Diamagnetism and the Landau bound combined

(a) A particle in the plane has H = Π² + V, where Π = p − A and ħ = 2m = 1. The field curl A is B = 3r/4 + 2, and V = r⁴ − r²/2. Enclose its lowest energy E₀ over all angular momenta.
(b) As in (a), with V = r⁴ − 3r².
(c) As in (a), with V = r⁴ − 4r².

Bounds are rounded outwards (lower ones down, upper ones up). Gaps and percentages come from the rounded numbers as printed.

(a) As [Π₁, Π₂] = iB, Π² − B is a square. By the diamagnetic inequality also Π² ≥ div W − W² for any radial field W, with div W = W′ + W/r. Mixing them in shares θ and 1 − θ gives H ≥ U = V + θB + (1 − θ)(div W − W²).

θ = 1 has U = r⁴ − r²/2 + 3r/4 + 2, and
  U − 2 = r⁴ − r²/2 + 3r/4 = r(r − 2/3)²(r + 4/3) + 5r²/6 + 17r/108 ≥ 0
so E₀ ≥ 2.

θ = 0 with W = r²/3 + r has
  U = r⁴ − r²/2 + (−r⁴/9 − 2r³/3 − r² + r + 2) = 8r⁴/9 − 2r³/3 − 3r²/2 + r + 2
  U − 5/3 = 8r⁴/9 − 2r³/3 − 3r²/2 + r + 1/3 = r(r − 9/8)²(8r/9 + 4/3) + (3/8)(r − 11/12)² + 7/384 ≥ 0
so E₀ ≥ 5/3 > 1.666.

θ = 3/4 with W = 2r has
  U = r⁴ − r²/2 + (3/4)(3r/4 + 2) + (1/4)(4 − 4r²) = r⁴ − 3r²/2 + 9r/16 + 5/2
  U − 19/8 = r⁴ − 3r²/2 + 9r/16 + 1/8 = (r − 3/4)²(r² + 3r/2 + 3/16) + 5/256 ≥ 0
so E₀ ≥ 19/8 = 2.375.

Upper bound. Take A azimuthal, of size r²/4 + r. Radial states see the potential 17r⁴/16 + r³/2 + r²/2. The state ψ = e^(−a²r²/2) has ⟨rⁿ⁺²⟩/⟨rⁿ⟩ = (n + 2)/(2a²) and ⟨r⟩ = √π/(2a), and kinetic energy a². So ⟨H⟩ = a² + 17/(8a⁴) + 3√π/(8a³) + 1/(2a²), which has a minimum near a = 1.37, and a = 4/3 gives E₀ ≤ 16/9 + 1377/2048 + 81√π/512 + 9/32 < 3.012.

So 2.375 ≤ E₀ ≤ 3.012, a gap of 24% of ⟨Π²⟩ (2.69). Numerically (uncertified) E₀ ≈ 2.9793. On the same scale the lower bounds 2.000, 1.666 and 2.375 miss it by 36%, 49% and 22%, and the upper by 1.2%.

(b) θ = 1 has U = r⁴ − 3r² + 3r/4 + 2, and
  U − 5/8 = r⁴ − 3r² + 3r/4 + 11/8 = (r − 7/6)²(r² + 7r/3 + 5/6) + (13/54)(r − 1)² + r²/108 ≥ 0
so E₀ ≥ 5/8 > 0.62.

θ = 0 with W = 3r²/4 − r/4 has
  U = r⁴ − 3r² + (−9r⁴/16 + 3r³/8 − r²/16 + 9r/4 − 1/2) = 7r⁴/16 + 3r³/8 − 49r²/16 + 9r/4 − 1/2
  U + 3/4 = 7r⁴/16 + 3r³/8 − 49r²/16 + 9r/4 + 1/4 = (r − 4/3)²(7r²/16 + 37r/24 + 7/72) + (25/144)(r − 2/3)² ≥ 0
so E₀ ≥ −3/4 = −0.75.

θ = 9/10 with W = 3r² − 3r has
  U = r⁴ − 3r² + (9/10)(3r/4 + 2) + (1/10)(−9r⁴ + 18r³ − 9r² + 9r − 6) = r⁴/10 + 9r³/5 − 39r²/10 + 63r/40 + 6/5
  U − 1437/2048 = (r − 9/8)²(r²/10 + 81r/40 + 223/640) + (29/160)(r − 9/16)² ≥ 0
so E₀ ≥ 1437/2048 > 0.70.

Upper bound. Take A azimuthal, of size r²/4 + r. For ψ = re^(iϕ)f(r), f is radial in 4 dimensions and sees the potential 17r⁴/16 + r³/2 − 2r² − r/2 − 2. The state f = e^(−a²r²/2) has ⟨rⁿ⁺²⟩/⟨rⁿ⟩ = (n + 4)/(2a²) and ⟨r⟩ = 3√π/(4a), and kinetic energy 2a². So ⟨H⟩ = 2a² + 51/(8a⁴) + 15√π/(16a³) − 4/a² − 3√π/(8a) − 2, which has a minimum near a = 1.28, and a = 4/3 gives E₀ ≤ 32/9 + 4131/2048 + 405√π/1024 − 9/4 − 9√π/32 − 2 < 1.53.

So 0.70 ≤ E₀ ≤ 1.53, a gap of 28% of ⟨Π²⟩ (2.93). Numerically (uncertified) E₀ ≈ 1.349. On the same scale the lower bounds 0.62, −0.75 and 0.70 miss it by 25%, 72% and 22%, and the upper by 6.2%.

(c) θ = 1 has U = r⁴ − 4r² + 3r/4 + 2, and
  U + 1 = r⁴ − 4r² + 3r/4 + 3 = r(r − 4/3)²(r + 8/3) + (4/3)(r − 3/2)² + r/108 ≥ 0
so E₀ ≥ −1.

θ = 0 with W = r² − r has
  U = r⁴ − 4r² + (−r⁴ + 2r³ − r² + 3r − 2) = 2r³ − 5r² + 3r − 2
  U + 11/5 = 2r³ − 5r² + 3r + 1/5 = 2r(r − 13/10)² + (1/5)(r − 1)² + r/50 ≥ 0
so E₀ ≥ −11/5 = −2.2.

θ = 9/10 with W = 3r² − 11r/3 has
  U = r⁴ − 4r² + (9/10)(3r/4 + 2) + (1/10)(−9r⁴ + 22r³ − 121r²/9 + 9r − 22/3) = r⁴/10 + 11r³/5 − 481r²/90 + 63r/40 + 16/15
  U + 5/6 = (r − 4/3)²(r²/10 + 37r/15 + 19/18) + r/216 + 19/810 ≥ 0
so E₀ ≥ −5/6 > −0.84.

Upper bound. Take A azimuthal, of size r²/4 + r. For ψ = re^(iϕ)f(r), f is radial in 4 dimensions and sees the potential 17r⁴/16 + r³/2 − 3r² − r/2 − 2. The state f = e^(−a²r²/2) has ⟨rⁿ⁺²⟩/⟨rⁿ⟩ = (n + 4)/(2a²) and ⟨r⟩ = 3√π/(4a), and kinetic energy 2a². So ⟨H⟩ = 2a² + 51/(8a⁴) + 15√π/(16a³) − 6/a² − 3√π/(8a) − 2, which has a minimum near a = 1.21, and a = 5/4 gives E₀ ≤ 25/8 + 1632/625 + 12√π/25 − 96/25 − 3√π/10 − 2 < 0.22.

So −0.84 ≤ E₀ ≤ 0.22, a gap of 36% of ⟨Π²⟩ (2.94). Numerically (uncertified) E₀ ≈ −0.015. On the same scale the lower bounds −1.00, −2.20 and −0.84 miss it by 34%, 74% and 28%, and the upper by 8.0%.